The ground-state spin of V₁₂ as a tube of 4 stacked triangles

Sites 1, 2, 3, 10, 11, 12 are V³⁺ (s = 1); sites 4…9 are V⁴⁺ (s = 1/2). H = Σ J Sᵢ·Sⱼ over 21 bonds (model values, cm⁻¹):
J = 120 on 4–5, 4–6, 5–6, 7–8, 7–9, 8–9
J = 60 on 1–4, 2–5, 3–6, 7–10, 8–11, 9–12
J = 40 on 4–7, 5–8, 6–9
J = 10 on 1–2, 1–3, 2–3, 10–11, 10–12, 11–12
Without diagonalizing, which total spin from 0 to 9 has the least energy E(S)? M is the total Sᶻ.

Bounds are rounded outwards (lower ones down, upper ones up) unless marked “about”. Differences and the percentage come from the printed bounds.

Lieb–Mattis fails on the loop 1–2–3–1, with its 3 antiferromagnetic bonds. A best collinear state turns 2, 3, 4, 8, 9, 10 down and frustrates 2–3, 5–6, 8–9, 11–12, for an energy −450 + 2×80 = −290 and |M| = 0.

S(A) sums the spins on the sites A, and a ⊗ b → c gives the sizes of two spins and of their sum. In a coupled state Sᵢ acts as gᵢS(A) (projection theorem), with g = 1 at first. Joining A to B adds the energy K times the product S(A)·S(B), where K = Σ J gᵢgⱼ over the bonds between them:
  Align S(1,6) to 3/2: g = 1/3 for s = 1/2 and 2/3 for s = 1.
  Align S(3,4) to 3/2: g = 1/3 for s = 1/2 and 2/3 for s = 1.
  Align S(7,12) to 3/2: g = 1/3 for s = 1/2 and 2/3 for s = 1.
  Align S(9,10) to 3/2: g = 1/3 for s = 1/2 and 2/3 for s = 1.
  S₈ with S₁₁, 1/2 ⊗ 1 → 1/2: product (0.75 − 0.75 − 2)/2 = −1, K = 60, energy −60; g scales by (0.75 − 1)/0.75 = −1/3 and 4/3.
  S₅ with S(8,11), 1/2 ⊗ 1/2 → 1: product (2 − 0.75 − 0.75)/2 = 0.25, K = 40×(−1/3) = −40/3, energy −10/3; g scales by 1/2 and 1/2.
  S₂ with S(5,8,11), 1 ⊗ 1 → 0: product (0 − 2 − 2)/2 = −2, K = 60×(1/2) = 30, energy −60.
  S(1,6) with S(3,4), 3/2 ⊗ 3/2 → 0: product (0 − 3.75 − 3.75)/2 = −3.75, K = 10×(2/3)×(2/3) + 2×60×(1/3)×(2/3) + 120×(1/3)×(1/3) = 400/9, energy −500/3.
  S(7,12) with S(9,10), 3/2 ⊗ 3/2 → 0: product (0 − 3.75 − 3.75)/2 = −3.75, K = 120×(1/3)×(1/3) + 2×60×(1/3)×(2/3) + 10×(2/3)×(2/3) = 400/9, energy −500/3.
So min E ≤ −2×60 − 10/3 − 2×500/3 = −1370/3, with S = 0. A matrix-product state certifies E(0) ≤ −503.62. Any sector with a lower bound above that is out.

Split H − 120M into solvable pieces, whose minima add up to a lower bound. M′ is a piece's own M:
  60 S₁·S₄ − 90M′ is least at 1 ⊗ 1/2 → 1/2: 60×(−1) − 90×(1/2) = −105; likewise S₂·S₅, S₃·S₆, S₇·S₁₀, S₈·S₁₁ and S₉·S₁₂
  5 S(1,2,3)² − 30M′ is least at spin 2: 5×6 − 30×2 = −30; likewise S(10,11,12)²
  50 S(4,5,6)² is least at spin 1/2: 50×0.75 = 37.5; likewise S(7,8,9)²
  20 S(4,8)·S(5,7) − 15M′ is least at 1 ⊗ 1 → 0: 20×(−2) − 15×0 = −40; likewise S(4,9)·S(6,7) and S(5,9)·S(6,8)
Bonds in several pieces get their full J: 100 + 20 = 120 on 4–5; 2×20 = 40 on 4–7 (and bonds equivalent by symmetry). The pieces' fields total 90 + 30 = 120 on 1, 2, 3, 10, 11, 12; 90 + 2×15 = 120 on 4…9. Subtract the squares' s(s+1) terms, 285. The sum is −6×105 − 2×30 + 2×37.5 − 3×40 − 285 = −1020, so at M = S, E(S) ≥ −1020 + 120S. That reaches −503.62 at S ≈ 4.30, and excludes S ≥ 5.

A moment bound minimizes ⟨H⟩ requiring only ⟨O†O⟩ ≥ 0 for spin polynomials O of a given degree (at degree 3, scalars and vectors on connected sites), and that S² acts as S(S+1) in the moments used. Optimality adds two facts about a sector's lowest state: ⟨[H, Sᵢ·Sⱼ×Sₖ]⟩ = 0, and ⟨[O, [H, O]]⟩ ≥ 0 for O = Σ c Sᵢ·Sⱼ. Certified bounds on E(S) (costs are for S = 0), with a dash where one wasn't run:
S | multiplets | degree 1 (10 moments, <0.1 s) ≥ | degree 2 (194, 0.1 s) ≥ | + optimality (194, 0.3 s) ≥ | + degree 3 (839, 1 s) ≥ | trial ≤
0 | 628 | −860.91 | −517.13 | −515.94 | −505.71 | −503.62
1 | 1608 | −849.76 | −509.89 | −508.00 | −501.43 | −498.58
2 | 1945 | −827.21 | −491.42 | – | – | –
3 | 1667 | −792.71 | −462.38 | – | – | –
4 | 1092 | −745.30 | −421.10 | – | – | –
The spins not listed are already excluded.

Degree 1 removes none; degree 2 removes S = 2, 3 and 4; optimality removes none; degree 3 removes S = 1. E(0) is enclosed to 2.09 cm⁻¹ (0.41% of 503.62). So the ground state has S = 0, as the collinear state suggests. The lowest level of another spin lies between −501.43 + 503.62 = 2.19 and −498.58 + 505.71 = 7.13 cm⁻¹ higher. In H − hM, no higher spin crosses before h = 2.19 cm⁻¹, about 2.3 T at g = 2 (0.9337 cm⁻¹ per tesla).

Uncertified, symmetrized ⟨Sᵢ·Sⱼ⟩ at S = 0 in the last relaxation (trial state in brackets), for one bond of each symmetry class: −0.71 (−0.68) on 1–2, −0.85 (−0.85) on 1–4, −0.19 (−0.19) on 4–5, −0.17 (−0.16) on 4–7.